O(6) quantum rotors on the strained honeycomb lattice

Each site of the infinite strained honeycomb lattice (zigzag chains, joined by vertical bonds) has a unit vector n with 6 components, whose squared angular momentum L² has levels l(l + 4). A site has 2 zigzag bonds and 1 vertical bond.
H = ½ Σ L_i² − 30 Σ_zigzag n_i·n_j − 60 Σ_vertical n_i·n_j.
Bound the ground-state energy per site, e.

Bounds are rounded outwards (lower ones down, upper ones up). Gaps come from the printed bounds.

Write the coupling as −60n·γn, where the matrix γ has 1/4 on zigzag bonds and 1/2 on vertical bonds. Then −1 ≤ γ ≤ 1, and dropping L² gives e ≥ −60. Next give each bond the share |γ_ij| of its ends' kinetic energy. Its ground state is rotation invariant, and there it is |γ_ij| times the pendulum L² − 120 cos θ, with cos θ = n_i·n_j, which is tridiagonal on the zonal harmonics C_l, since cos θ C_l = ((l + 4)C_(l+1) + l C_(l−1))/(2l + 4). Its off-diagonal entries are negative, so putting any positive numbers in place of the C_l bounds it by the least ratio of a row's value to its C_l. Successive ratios C_l/C_(l−1) = 0.708, 0.621, 0.545, 0.479, 0.423, 0.375, 0.335, 0.311, 0.374, 1, 1, … give at least −85.36. The shares add up to ½ per site, so e ≥ −42.680.

Completing a square gives L_i² ≥ div F_i − F_i² for any tangent field F_i. For a matrix B = b(γ), let F_i be the part of (Bn)_i tangent to the sphere, and s = n_i·(Bn)_i. Then L_i² ≥ 5(B_ii − s) + s² − (Bn)_i², and s² − 5s ≥ −25/4. What is left of H is a quadratic form in unit vectors, which its extreme eigenvalue bounds, so
e ≥ (5/2) tr b − 25/8 − ½ max(b² + 120γ),
with the trace taken per site and the maximum over −1 ≤ γ ≤ 1. Closed walks, with steps u = 1/4 and v = 1/2, give tr γ² = 2u² + v² = 3/8, tr γ⁴ = 6u⁴ + 8u²v² + v⁴ = 27/128 and tr γ⁶ = 20u⁶ + 54u⁴v² + 18u²v⁴ + v⁶ = 147/1024, while tr γ = tr γ³ = tr γ⁵ = 0.
b = 8.45 − 7.1γ has tr b = 8.45 and b² + 120γ = 71.4025 + 0.01γ + 50.41γ² ≤ 121.823, so e ≥ −42.912.
b = 10.7 − 6.91γ − 3γ² has tr b = 9.575 and b² + 120γ = 114.49 − 27.874γ − 16.4519γ² + 41.46γ³ + 9γ⁴ ≤ 120.625, so e ≥ −39.500.
b = 10.97 − 5.47γ − 2.93γ² − 1.99γ³ has tr b = 9.87125 and b² + 120γ = 120.3409 − 0.0118γ − 34.3633γ² − 11.6064γ³ + 30.3555γ⁴ + 11.6614γ⁵ + 3.9601γ⁶ ≤ 120.341, so e ≥ −38.618.
The spherical model's b = √(120 − 120γ) has tr b ≥ 10.2683 by Gauss quadrature, so e ≥ −37.455, which is the spin-wave energy less 25/8, but for rounding and the error of that quadrature.

From above, independent rotors with |ψ|² = exp(κ cos θ) have ⟨cos θ⟩ = m(κ) = I₃(κ)/I₂(κ) and energy (5/8)κm − 60m². At κ = 20, m = 0.87993 and e ≤ −35.457. If |ψ|² is the distribution of the directions of correlated Gaussian vectors, the bound is only −33.792.

The table collects the lower bounds, by the degree of b. Gaps to −35.457 are relative to the best trial state's zero-point energy, −35.457 + 60 = 24.543.
method | e ≥ | gap | seconds
single bonds | −42.680 | 29% | –
degree 1 | −42.912 | 30% | 0.004
degree 2 | −39.500 | 16% | 0.01
degree 3 | −38.618 | 13% | 0.007
degree 5 | −37.774 | 9.4% | 0.02
degree 8 | −37.567 | 8.6% | 0.09
square root | −37.455 | 8.1% | 0.1
So −37.455 ≤ e ≤ −35.457. Second-order perturbation theory gives −(900 + 1/2 × 3600)/30 ≈ −90.000, below the proved floor. Spin waves give −60 + 5/2 × 10.269 ≈ −34.33, above a trial state.

With N components, the coupling scaled as N(N − 1), and the better lower bound's gap relative to the size of the upper bound:
N | factor | e ≥ (bonds) | e ≥ (square root) | e ≤ | state | gap
2 | 1/15 | −3.036 | −2.800 | −2.647 | product | 5.8%
3 | 0.2 | −8.80 | −7.91 | −7.48 | product | 5.7%
5 | 2/3 | −28.62 | −25.24 | −23.88 | product | 5.7%
9 | 2.4 | −101.54 | −88.37 | −83.67 | product | 5.6%
16 | 8 | −335.60 | −290.31 | −279.94 | Gaussian | 3.7%
32 | 496/15 | −1380.50 | −1188.91 | −1167.83 | Gaussian | 1.8%